Is there a complete gap above band 2 of a rectangular lattice with plane group p2mg?

An atom in the infinite continuum has H = −∇² + V with

V = −2.5 cos y + 4 sin x sin y.

The coordinates are the phases bᵢ·r of the cell's reciprocal basis, so ∇² = ∂x² + 1.5∂y², with energies in units of ħ²b₁²/2m. Reciprocal vectors G = (h, j) have integer entries, and |G|² = h² + 1.5j². Bound Δ = min E₃(k) − max E₂(k), over the whole Brillouin zone of the primitive cell.

Bounds are rounded outwards (lower ones down, upper ones up), and squared distances are rounded up. Percentages and bounds on Δ come from the printed numbers, unless marked “before rounding” or “by slope”.

Term by term V ≥ −(2.5×1 + 4×1) = −6.5, and subdividing the cell proves V ≥ v = −4.72. Treated as separate oscillators (uncertified), the wells give Δ ≈ 2.6.

well at (in units of π) | per primitive cell | V | curvatures κ | quanta √(2κ) | lowest level
(3/2, 0.32) | 2 | −4.72 | 3.39, 7.08 | 2.60, 3.76 | −1.54

Symmetry and time reversal leave 1/4 of the zone, a quadrilateral with corners Γ = (0, 0), X = (1/2, 0), Y = (0, 1/2) and S = (1/2, 1/2), where |k|² ≤ 5/8. Plane waves up to a cutoff give upper bounds. On the rest H(k) ≥ d(G) = (|G| − |k|max)² − 4.72. If every d exceeds 0.1, subtracting Σ V|G⟩⟨G|V/(d − 0.1) over them (Schur) gives a lower matrix, whose levels below 0.1 are lower bounds at every k. Where a coarse search puts the edges, the two matrices give:

G² up to | waves | least d | E₂ at Γ | E₃ at Γ
4 | 11 | (√5.5 − 0.791)² − 4.72 ≈ −2.3 | ≤ −1.27, no lower bound | ≤ −0.17, no lower bound
9 | 23 | (√10 − 0.791)² − 4.72 ≈ 0.9 | [−2.34, −1.64] | [−1.61, −0.44]
17.5 | 51 | (√22 − 0.791)² − 4.72 ≈ 10.5 | [−1.68646, −1.68589] | [−0.51036, −0.50949]
38.5 | 103 | (√40 − 0.791)² − 4.72 ≈ 25.9 | [−1.68617, −1.68616] | [−0.50991, −0.50990]

With 103 waves, the symmetry points and corners show that Δ ≤ −0.5 + 1.69 = 1.19:

k | levels for V = 0 | lower bands, roughly | E₂ | E₃
Γ | 0, 1 (×2) | −2.1 | [−1.69, −1.68] | [−0.51, −0.50]
X | 1/4 (×2), 7/4 (×4) | −1.9 | [−1.92, −1.91] | [0.00, 0.01]
Y | 3/8 (×2), 11/8 (×4) | −2.1 | [−1.70, −1.69] | [−0.50, −0.49]
S | 5/8 (×4) | −1.9 | [−1.92, −1.91] | [−0.02, −0.01]

In between, use that H(k) − |k|² is affine in k. Cut the domain into six cells and freeze the two lowest states of each centre. Their top Ritz value is at least E₂ and convex in k, so the corners prove E₂ ≤ −1.56:

corners | top Ritz value there
Γ, (0, 1/4), (1/4, 1/4) | −1.62, −1.66, −1.69
Γ, (1/4, 0), (1/4, 1/4) | −1.61, −1.74, −1.70
(0, 1/4), Y, (1/4, 1/4) | −1.66, −1.63, −1.69
(1/4, 0), X, (1/4, 1/4) | −1.74, −1.87, −1.71
(1/4, 1/4), Y, S | −1.72, −1.56, −1.82
(1/4, 1/4), X, S | −1.73, −1.79, −1.79

For E₃, cut the domain afresh, and in each cell add to the lower matrix a large multiple of the projector on the centre's two lowest states. That has rank two, so the least eigenvalue μ is still at most E₃. For any point c, μ − |k − c|² is concave in k, so its least value at the corners bounds the whole cell. With rounded entries this gives E₃ ≥ −0.61:

corners | μ there | c | squared distance to c | least difference
Γ, (0, 1/4), (1/4, 1/4) | −0.53, −0.52, −0.41 | (0, 0.11) | 0.02, 0.03, 0.10 | −0.55
Γ, (1/4, 0), (1/4, 1/4) | −0.57, −0.37, −0.37 | Γ | 0, 0.07, 0.16 | −0.57
(0, 1/4), Y, (1/4, 1/4) | −0.52, −0.52, −0.42 | (0, 0.38) | 0.03, 0.03, 0.09 | −0.55
(1/4, 0), X, (1/4, 1/4) | −0.37, −0.03, −0.37 | (0.25, 0.12) | 0.03, 0.09, 0.03 | −0.40
(1/4, 1/4), Y, S | −0.36, −0.61, −0.11 | Y | 0.16, 0, 0.25 | −0.61
(1/4, 1/4), X, S | −0.39, −0.05, −0.08 | (1/4, 1/4) | 0, 0.16, 0.16 | −0.39

Conversely, E₂ ≥ −1.686162 at Γ and E₃ ≤ −0.509900 there too, so Δ ≤ 1.176262. The slack is the distance to that, as a share of its size. Now bisect the worst cell repeatedly, each half keeping its parent's bound if that is better. Here the corner values and distances aren't rounded. For comparison, the last column uses only that √(E + 4.72) has slope at most 1 in k, with at least as many cells.

cells | max E₂ ≤ | min E₃ ≥ | Δ ≥ | slack | time | Δ ≥, by slope
2 + 2 | −1.44 | −0.69 | 0.75 | 36% | 13 ms | −2.06
6 + 6 | −1.56 | −0.61 | 0.95 | 19% | 47 ms | −0.65
24 + 24 | −1.675 | −0.516 | 1.159 | 1.5% | 0.3 s | 0.27
100 + 100 | −1.686148 | −0.509902 | 1.176246 | 0.0014% | 1.4 s | 0.79

So 1.176246 ≤ Δ ≤ 1.176262, and the gap is complete. Before rounding, the cutoff's uncertainty in the two levels behind the upper bound makes up 11% of this interval. Discarding the cells whose bounds rule them out puts the maximum within 0.097 of Γ and the minimum within 0.013 of Γ, up to symmetry. The oscillator estimate is about 2.2 times the gap.

The same proof at other depths gives:

V scaled by | max E₂ | min E₃ | Δ
0.25 | [0.58, 0.59] | [0.81, 0.82] | [0.22, 0.24]
0.5 | [−0.11, −0.10] | [0.49, 0.50] | [0.59, 0.61]
0.75 | [−0.88, −0.86] | [0.02, 0.03] | [0.88, 0.91]
1 | [−1.686162, −1.686148] | [−0.509902, −0.509900] | [1.176246, 1.176262]